Ground-state bootstrap of a double well coupled to three harmonic modes

On the whole of ℝ⁴, with ħ = 1, H = ½(p_x² + p_y² + p_z² + p_w²) + V and
  V = 0.5(x² − 2)² + 3(y − x)² + 0.25(z − x/2)² + 2w² + x²w².
Bound the ground energy E₀ on both sides.

Bounds, including derived ones, are rounded outwards (lower ones down, upper ones up). Widths, growth factors and percentages come from the printed numbers, and keep two significant digits.

Expanded, V = 0.5x⁴ + x²w² + 1.0625x² − 6xy − 0.25xz + 3y² + 0.25z² + 2w² + 2. The ground state is invariant under w → −w and (x, y, z) → (−x, −y, −z). The partial derivatives of V are
  V_x = 2x³ + 2xw² + 2.125x − 6y − 0.25z
  V_y = −6x + 6y
  V_z = −0.25x + 0.5z
  V_w = 2x²w + 4w
Stationarity, ⟨[H, O]⟩ = 0, gives
  O = xp_x: ⟨p_x²⟩ = 2⟨x⁴⟩ + 2⟨x²w²⟩ + 2.125⟨x²⟩ − 6⟨xy⟩ − 0.25⟨xz⟩
  O = yp_y: ⟨p_y²⟩ = −6⟨xy⟩ + 6⟨y²⟩
  O = zp_z: ⟨p_z²⟩ = −0.25⟨xz⟩ + 0.5⟨z²⟩
  O = wp_w: ⟨p_w²⟩ = 2⟨x²w²⟩ + 4⟨w²⟩
  O = xp_y − yp_x: −2⟨x³y⟩ − 2⟨xyw²⟩ − 6⟨x²⟩ + 3.875⟨xy⟩ + 6⟨y²⟩ + 0.25⟨yz⟩ = 0
  O = xp_z − zp_x: −2⟨x³z⟩ − 2⟨xzw²⟩ − 0.25⟨x²⟩ − 1.625⟨xz⟩ + 6⟨yz⟩ + 0.25⟨z²⟩ = 0
So E₀ = ⟨ε⟩, with ε = 1.5x⁴ + 3x²w² + 2.125x² − 12xy − 0.5xz + 6y² + 0.5z² + 4w² + 2.

Every state has ⟨O†O⟩ ≥ 0, and the ground state also has ⟨O†[H, O]⟩ ≥ 0, as O cannot lower its energy. For O = ∂_x + W, with a polynomial W, these are ⟨P⟩ ≥ 0 and ⟨N⟩ ≥ 0, where
  P = xV_x + W² − W_x, N = ½V_xx − 2WV_x + 0.5|∇W|², and likewise in the other variables.

From below:
  O = ∂_x + 1.8x − 1.6y − 0.2z: P₁ = 2x⁴ + 2x²w² + 5.365x² − 11.76xy − 0.97xz + 2.56y² + 0.64yz + 0.04z² − 1.8
  O = ∂_y − 1.6x + 1.7y − 0.1z: P₂ = 2.56x² − 11.44xy + 0.32xz + 8.89y² − 0.34yz + 0.01z² − 1.7
  O = ∂_z − 0.2x − 0.1y + 0.6z: P₃ = 0.04x² + 0.04xy − 0.49xz + 0.01y² − 0.12yz + 0.86z² − 0.6
  O = ∂_w + 1.9w: P₄ = 2x²w² + 7.61w² − 1.9
  ε − 0.5P₁ − 0.5P₂ − 0.5P₃ − 0.5P₄ = 0.5x⁴ + x²w² − 1.8575x² − 0.42xy + 0.07xz + 0.27y² − 0.09yz + 0.045z² + 0.195w² + 5
This equals 2.9 + 0.195w² + x²w² + Σ vᵀGv, where the positive pivots of G's Gaussian elimination show that it is a sum of squares:
  v = (x², 1), G = [0.5, −1.01375; −1.01375, 2.1], pivots ≈ 0.50, 0.045
  v = (z, y, x), G = [0.045, −0.045, 0.035; −0.045, 0.27, −0.21; 0.035, −0.21, 0.17], pivots ≈ 0.045, 0.23, 0.0067
Hence E₀ ≥ 2.9.

Give weight 1 to x and w and weight 2 to y, z and each momentum. Both conditions, for all O up to a total weight, and stationarity, for products of two such O, form a semidefinite program in the moments. Its least and greatest ⟨H⟩ bound E₀, and its duals are checked exactly. The width between the bounds is relative to the zero-point energy, E₀ − min V ≈ 4.41.

constraints | free moments | lower | upper | width | seconds
⟨V⟩ with position moments only | 10 | 0 | none | — | 0.06
weight 2, without ⟨O†[H, O]⟩ ≥ 0 | 9 | 3.13 | none | — | 0.05
weight 2 (12 operators) | 9 | 3.13 | 4.82 | 0.38 | 0.08
weight 3 (28 operators) | 36 | 4.26 | 4.73 | 0.11 | 0.2
weight 4 (72 operators) | 77 | 4.4041 | 4.450 | 0.010 | 2
weight 5 (144 operators) | 226 | 4.406079 | 4.4098 | 8.4×10⁻⁴ | 50

Trial states give E₀ ≤ 4.74 (Hartree product) and E₀ ≤ 4.406129 (26 oscillator states a variable). The bootstrap's upper bound passes the first at weight 3.

With constraints left out at weight 4, each bound's distance from the opposite end of the best interval, [4.406079, 4.406129], grows by the factor in brackets:

restriction | lower | upper
no O above weight 2 mixes three variables | 4.4040 (×1.0) | 4.452 (×1.0)
⟨O†O⟩ only without momenta | 3.52 (×440) | 4.54 (×3.0)
⟨O†O⟩ only to weight 3 | 4.388 (×8.9) | 4.53 (×2.8)
no O of weight 4 acts on y | 4.384 (×11) | 4.494 (×2.0)
no O of weight 4 acts on z | 4.4008 (×2.6) | 4.464 (×1.3)

The same constraints bound other means. The further columns are uncertified.

mean of | certified at weight 4 | a loose optimum at weight 2, without ⟨O†[H, O]⟩ ≥ 0 | Hartree product state
x² | [1.19, 1.35] | 2.02 | 1.52
y² | [1.24, 1.42] | 2.03 | 1.57
z² | [0.919, 0.990] | 1.09 | 1.05
w² | [0.1973, 0.2026] | 0.25 | 0.19
xy | [1.07, 1.25] | 1.88 | 1.37
z²w² | [0.1835, 0.1933] | not fixed | 0.20
y²w² | [0.234, 0.266] | not fixed | 0.30
x⁴ | [2.43, 2.85] | 4.06 | 3.13
p_x² | [1.27, 1.44] | 0.93 | 1.68

O = x + 0.58y + 0.31z − 0.11x³ − 0.02xw² has zero mean, ⟨O[H, O]⟩ ≤ 0.4526 and ⟨O²⟩ ≥ 2.6059, so E₁ − E₀ ≤ 0.174 (diagonalization gives 0.113). A Gaussian with variances 0.15, 0.2, 0.71 and 0.19, centred at (−1.2, −1.2, −0.59, 0), gives E₀ ≤ 4.750, above the best upper bound by 7.8% of the zero-point energy. The harmonic approximation min V + ½Σω, with min V ≈ 0 and ω ≈ 0.70, 1.68, 2.83, 4.16, gives 4.685, which is provably too high.